Two strictly correlated electrons in a double dot

In the continuous plane, the density ρ is a sum of normalized Gaussians ∝ exp(−a|r − R|²) with centres R on the z axis: weight 1.25 with a = 1 at z = 0 and weight 0.75 with a = 1 at z = 2.5. At distance d the two electrons repel with 1/d. V is the least mean repulsion of any plan, a joint distribution of their positions with density ρ.

Bounds on V are rounded outwards (lower ones down, upper ones up). Percentages come from the printed numbers.

Let s be the distance from the z axis. Each electron has ⟨z⟩ = 0.938, a variance of 1.96 in z, and ⟨s²⟩ = 0.500. The mean d² is at most about 4(1.96 + 0.500), which would need a fixed centre of mass. As 1/d is falling and convex in d², V ≥ 0.318, which misses by 12% of V (in percentages, the best upper bound below stands for V). Independent electrons would repel by 0.876 (uncertified).

Putting them on opposite sides of the axis keeps ρ and maximizes d² = (z − z′)² + (s + s′)², which leaves a transport problem in the half-plane of (z, s). On a mesh, a plan that pairs cells gives an upper bound. A bilinear Kantorovich potential with u(r) + u(r′) ≤ 1/d everywhere gives V ≥ ∫ρu. Both allow for the curvature of 1/d, at most 2/d³, inside the cells, and for the density beyond the mesh.
cells | V ≥ | V ≤ | gap/V | time
18×6 | 0.327 | 0.366 | 11% | 0.2 s
30×10 | 0.3541 | 0.3620 | 2.2% | 0.4 s
48×16 | 0.35861 | 0.36089 | 0.63% | 3 s
72×24 | 0.35963 | 0.36054 | 0.25% | 28 s
108×36 | 0.36000 | 0.36039 | 0.11% | 280 s

Moving the dots, with their shapes fixed (72×24 cells):
centres | V ≥ | V ≤
0, 0.625 | 0.5415 | 0.5438
0, 1.25 | 0.4830 | 0.4847
0, 3.75 | 0.2830 | 0.2838

The rest is uncertified, from the finest mesh. For an electron at a given z, the table has the density per unit length, the mean number to its left, its partner's mean position and distance, u on and off the axis, and half the Hartree potential on the axis, which an independent partner would give. Only the potentials' slopes are comparable.
z | per length | number to the left | partner's z | distance | u, s = 0 | u, s = 0.6 | ½v_H
−1 | 0.26 | 0.10 | 1.4 | 2.6 | 0.160 | 0.143 | 0.82
−0.5 | 0.55 | 0.30 | 1.9 | 2.7 | 0.225 | 0.209 | 1.11
0 | 0.71 | 0.63 | 2.3 | 2.8 | 0.283 | 0.265 | 1.27
0.5 | 0.56 | 0.95 | 2.2 | 2.9 | 0.334 | 0.310 | 1.19
1 | 0.30 | 1.16 | −0.8 | 2.4 | 0.317 | 0.276 | 1.00
1.5 | 0.23 | 1.29 | −0.7 | 2.6 | 0.239 | 0.212 | 0.91
2 | 0.34 | 1.43 | −0.4 | 2.8 | 0.169 | 0.151 | 0.93
2.5 | 0.42 | 1.62 | −0.2 | 2.9 | 0.107 | 0.094 | 0.93
3 | 0.33 | 1.82 | 0.1 | 3.0 | 0.050 | 0.040 | 0.80
3.5 | 0.16 | 1.94 | 0.4 | 3.2 | −0.002 | −0.010 | 0.61

The plan has a correlation coefficient of −0.56 along the axis and −0.79 across it. Its mean d² is 7.936, against the limit of 9.84, and d has mean 2.803 and spread 0.28. With 1.23 electrons below z = 1.25, both lie on one side of it with probability 0.23; the least possible is 0.23, and independence gives 0.53.